Bosons at fillings 2/3, 2 and 6 of the lowest Landau level, with V₀ = 1, V₄ = 0.2 and V₆ = 0.3

Spinless bosons on the infinite plane are confined to the lowest Landau level, with ν particles per flux quantum. A pair with relative angular momentum m costs Vₘ, with V₀ = 1, V₄ = 0.2 and V₆ = 0.3, and all others zero. We bound e, the least energy per particle, in this projected model.

Bounds are rounded outwards: lower ones down, and upper ones (the trial states' energies) up. Gaps and percentages come from the printed numbers.

The guiding centres Rⱼ have a structure factor s = ⟨|Σⱼ exp(ik·Rⱼ)|²⟩/N ≥ 0, averaged over angles and without the mean density's peak. Write x = k² and [f] = ∫s f exp(−x/2) dx. A particle has on average aₘ = 2ν − 2(−1)ᵐ + [Lₘ] ≥ 0 partners of relative angular momentum m, with Laguerre's Lₘ(x). The statistics make aₘ = 0 for odd m. With U = L₀ + 0.2L₄ + 0.3L₆ = 3/2 − (13/5)x + (57/20)x² − (17/15)x³ + (47/240)x⁴ − (3/200)x⁵ + (1/2400)x⁶, e = ½ΣVₘaₘ = 1.5ν − 1.5 + [U]/2. Since s ≥ 0, any W ≤ U has [W] ≤ [U]. A certificate is a W whose moment the constraints bound from below. Interval arithmetic proves each inequality for all x > 0.

ν = 2/3. No short certificate was found that gains much.

ν = 2.
W = 0.06L₁ − 0.09L₃ − 0.12L₅ + 0.16L₆ = 0.01 − 0.15x + 0.93x²/2 − 1.91x³/6 + 1.8x⁴/24 − 0.84x⁵/120 + 0.16x⁶/720 ≤ U

x | 0.5 | 1 | 2 | 4 | 6.4 | 10 | 13.7
U | 0.783 | 0.798 | 1.313 | 0.647 | 0.625 | 2.167 | 1.004
W | 0.016 | 0.075 | 0.014 | −0.581 | 0.585 | −1.101 | −0.271

So [W] = 0.62 − 0.02ν + 0.16a₆, and e ≥ 1.5 + 0.29 = 1.79.

ν = 6.
W = 0.05L₁ − 0.08L₃ − 0.11L₅ + 0.14L₆ = −0.1x + 0.76x²/2 − 1.62x³/6 + 1.55x⁴/24 − 0.73x⁵/120 + 0.14x⁶/720 ≤ U

x | 0.5 | 1 | 2 | 4 | 6.2 | 13.3
U | 0.783 | 0.798 | 1.313 | 0.647 | 0.446 | −3.787
W | 0.015 | 0.069 | 0.011 | −0.500 | 0.382 | −3.903

So [W] = 0.56 + 0.14a₆, and e ≥ 7.5 + 0.28 = 7.78.

From above, a condensate with one vortex in each cell of area 2π has e = νΣU(G²) exp(−G²/2), over all reciprocal vectors. The triangular lattice's first shells, of six each, have G² = 4π/√3 times 1, 3 and 4, where U = 1.676, 4588 and 53670. The table sums all shells, unrounded. Laughlin's 1/p state has aₘ = 0 for m < p, so its energy is at most the largest that the constraints then allow.

State | ν = 2/3 | ν = 2 | ν = 6
triangular vortex lattice | 1.64 | 4.90 | 14.68
square vortex lattice | 1.27 | 3.79 | 11.36
domains of Laughlin's 1/2 and a vortex lattice | 1.32 (lattice at ν = 3/4) | 4.15 (lattice at ν = 9/4) | –

Optimized lower bounds follow, first from the pair constraints up to a given m, and last with one group of them left out.

Constraints | ν = 2/3 | ν = 2 | ν = 6 | Time
m ≤ 6 | 0 | 1.82 | 7.86 | 0.02 s
m ≤ 7 | 0 | 1.82 | 7.86 | 0.02 s
m ≤ 11 | 0.05 | 2.18 | 8.70 | 0.05 s
m ≤ 15 | 0.09 | 2.20 | 8.73 | 0.06 s
m ≤ 19 | 0.09 | 2.23 | 8.79 | 0.09 s
m ≤ 19 without the statistics' zeros | 0 | 1.43 | 7.19 | –
m ≤ 19 without aₘ ≥ 0 | −0.31 | 1.85 | 8.32 | –

With gaps relative to the best trial energy:
At ν = 2/3, 0.09 ≤ e ≤ 1.27 (93%).
At ν = 2, 2.23 ≤ e ≤ 3.79 (41%).
At ν = 6, 8.79 ≤ e ≤ 11.36 (23%).

The first amplitudes at the relaxations' optima are uncertified, and 0 means under 0.0005.

m | 0 | 2 | 4 | 6
ν = 2/3: aₘ with pair constraints | 0 | 5.05 | 0.95 | 0
in the best trial state | 1.57 | 3.77 | 1.50 | 2.16
ν = 2: aₘ with pair constraints | 3.18 | 11.97 | 6.41 | 0
in the best trial state | 4.72 | 11.31 | 4.51 | 6.48
ν = 6: aₘ with pair constraints | 12.86 | 32.34 | 23.63 | 0
in the best trial state | 14.16 | 33.92 | 13.54 | 19.45